Extinction rate of an epidemic with a latent stage

Each site of an infinite chain is empty (0) or holds a particle (exposed, E, or infectious, I). Strings of adjacent sites change as follows:
I → 0 at rate 1
E → I at rate 1.5
I0 → IE and 0I → EI at rate 0.5 each
E → 0 at rate 1
Bound the gap α above the empty state: the supremum of the rates at which the mean particle number decays exponentially from every finite start.

Bounds are rounded outwards (lower ones down, upper ones up). Percentages come from the printed bounds.

Let [w] count the occurrences of a pattern w, with * for any site, and let a prime denote the expected rate of change. Empty sites can be eliminated, as in [E0] = [E] − [EE] − [EI]. Then
[E]′ = −2.5[E] + [I] − 0.5[EI] − 0.5[IE] − [II]
[I]′ = 1.5[E] − [I]
[EE]′ = −5[EE] + 0.5[E*I] − 0.5[EEI] − 0.5[EII] + 0.5[I*E] − 0.5[IEE] − 0.5[IIE]
[EI]′ = 0.5[I] + 1.5[EE] − 4[EI] − 0.5[II] + 0.5[I*I] − 0.5[IEI] − 0.5[III]
[IE]′ = 0.5[I] + 1.5[EE] − 4[IE] − 0.5[II] + 0.5[I*I] − 0.5[IEI] − 0.5[III]
[II]′ = 1.5[EI] + 1.5[IE] − 2[II]

Lower bounds. These equations need not close. It is enough to find a combination F, at least a multiple of the particle number, with F′ ≤ −γF in every finite configuration; then α ≥ γ.
- F = 7[E] + 10[I] has F′ = −2.5[E] − 3[I] − 3.5[EI] − 3.5[IE] − 7[II]. On the configurations E, I, EE, EI, IE, II, −F′/F is 0.36, 0.30, 0.36, 0.53, 0.53, 0.65. In general −F′ − 0.3F = 0.4[E] + 3.5[EI] + 3.5[IE] + 7[II] ≥ 0, so α ≥ 0.3.
- F = 9[E] + 12[I] − 2[EE] − 3[EI] − 3[IE] − 4[II] = 7[E] + 8[I] + 2[0E] + 3[0I] + [I0] has F′ = −4.5[E] − 6[I] + [EE] + 1.5[EI] + 1.5[IE] + 2[II] − [E*I] + [EEI] + [EII] − [I*E] − 3[I*I] + [IEE] + 3[IEI] + [IIE] + 3[III]. On the configurations E, I, EE, EI, IE, II, −F′/F is 0.50, 0.50, 0.50, 0.50, 0.50, 0.50. In general −F′ − 0.5F = [E0I] + [I0E] + 3[I0I] ≥ 0, so α ≥ 0.5.

Upper bounds. Ending the process once its particles span more than 2 sites only speeds the decay. The shapes E, I, EE, EI, IE, II then have the generator G = [[−2.5,1.5,0,0,0,0], [0,−2,0,0.5,0.5,0], [2,0,−5,1.5,1.5,0], [1,1,0,−4,0,1.5], [1,1,0,0,−4,1.5], [0,2,0,0,0,−3]]. The vector f = (33, 35, 44, 38, 38, 33) has −Gf = (30, 32, 40, 34.5, 34.5, 29) ≤ 0.915f, so α ≤ 0.915. Widths 1, 2, 3, 5, 7 with f optimized give 2.01, 0.909, 0.643, 0.528, 0.5117 (the last in 2 s).

An F with F′ ≥ −γF likewise gives α ≤ γ. Linear programs over the patterns up to each length, verified in integers, give:
length | α ≥ | α ≤ | seconds
1 | 0.313 | 1.00 | 0.2
2 | 0.500 | 0.621 | 0.2
3 | 0.5078 | 0.545 | 0.2
4 | 0.5087 | 0.522 | 0.6
5 | 0.5088 | 0.5136 | 9.7

So 0.5088 ≤ α ≤ 0.5117, a width of 0.57% of the upper bound. Counts of single sites reach 61% of the upper bound.